Diffusion coefficient of a lattice gas whose particles have two internal states

Each site of an infinite chain is empty (0) or holds one particle, in state X or Y. Strings of adjacent sites change at these rates:
X0 ⇌ 0X: 4 both ways
Y0 ⇌ 0Y: 1 both ways
XY ⇌ YX: 1 both ways
X ⇌ Y: 1/4 forward, 3/8 back
XX ⇌ YY: 1 forward, 9/4 back
In equilibrium the sites are independent, and 0, X, Y have probabilities 1/6, 1/2, 1/3. Particles are conserved, so there is no gap: if nothing else is conserved, hydrodynamics predicts that a wave of small wave number k relaxes at the rate Dk². Bound the Green–Kubo coefficient D.

Bounds are rounded outwards (lower ones down, upper ones up). Percentages come from the printed bounds, and the one after “at least” is rounded down.

The density is 5/6, and the particle number's variance per site is χ = 5/36. By the Varadhan–Spohn formula, Dχ is the infimum of ΣPc(d + δG)². The sum is over the forward moves, of probability P, rate c and particle displacement d, and δG is the change in any weighted count G of local patterns. G = 0 gives Dχ ≤ (1/12)(4) + (1/18) = 7/18, so D ≤ 14/5.

Upper bounds. Let N count a pattern, with * for any site. Scaling one count optimally removes b²/A, where b = ΣPc·d·δG and A = ΣPc·δG². For G = N(XY) − N(YX), the flux Pc splits by (d, δG), apart from (0, 0), as (0, −2): 1/216, (0, −1): 85/864, (0, 1): 5/96, (1, −2): 1/72, (1, −1): 1/36, (1, 0): 35/216, (1, 1): 4/27, (1, 2): 1/27. The distinct gains from a pattern of up to 3 sites that contains no 0, alone or less its mirror image:
G | b | A | D ≤
N(XY) | 1/12 | 59/144 | 2.678
N(XXY) | 1/24 | 7/24 | 2.758
N(XYY) | 1/36 | 95/324 | 2.782
N(XY) − N(YX) | 1/6 | 79/144 | 2.436
N(XXY) − N(YXX) | 1/12 | 185/576 | 2.645
N(XYY) − N(YYX) | 1/18 | 301/1296 | 2.705
Together, N(XY) − N(YX) and N(XXY) − N(YXX) have A = [[316,94], [94,185]]/576 and b = (1/6, 1/12). The weights −A⁻¹b = (−0.267, −0.124) remove b·A⁻¹b, and give D ≤ 2.406.

Lower bounds. Take other reversible rates a, of either sign, on the same moves, such that forward minus backward rates in a window equal h(window less its last site) − h(window less its first). Then ΣPa·δG = 0 for every G, and Cauchy–Schwarz gives Dχ ≥ (ΣPad)²/Σ(Pa²/c).
With each rule padded to 2 sites (an odd extra site goes on the right), take a = 8 for X0→0X, 7 for Y0→0Y, 1 for XY→YX, and otherwise 0. Then h = 8[X] + 7[Y], where brackets test a pattern. So Dχ ≥ (19/18)²/(38/9), and D ≥ 19/10.
With each rule padded to 3 sites (an odd extra site goes on the right), take a = 59 for X00→0X0, 59 for X0X→0XX, 59 for X0Y→0XY, 40 for Y00→0Y0, 40 for Y0X→0YX, 40 for Y0Y→0YY, 10 for XY0→YX0, 4 for XYX→YXX, 4 for XYY→YXY, 6 for 0XX→0YX, 6 for 0XY→0YY, −2 for XX0→XY0, −4 for XX0→YY0, and otherwise 0. Then h = 59[X*] − 6[XX] − 6[XY] + 40[Y*] + 9[YX] + 9[YY]. So Dχ ≥ (257/36)²/(25595/144), and D ≥ 2.064.

Optimizing over all patterns, or all such rates, within a window:
sites | independent choices of a | D ≥ | D ≤ | seconds
2 | 3 | 1.910 | 2.436 | <0.01
3 | 7 | 2.069 | 2.389 | 0.09
4 | 24 | 2.314 | 2.381 | 0.1
5 | 68 | 2.346 | 2.380 | 1
6 | 209 | 2.369 | – | 2

So 2.369 ≤ D ≤ 2.380, a width of 0.46% of the upper bound. The uncorrelated estimate G = 0 is too high by at least 17%. With the same rates at other densities (a on 5 sites, G on 4):
density | bound from G = 0 | D ≥ | D ≤
5/14 | 2.800 | 2.499 | 2.557
5/8 | 2.800 | 2.396 | 2.446
15/16 | 2.800 | 2.326 | 2.354
45/46 | 2.800 | 2.319 | 2.344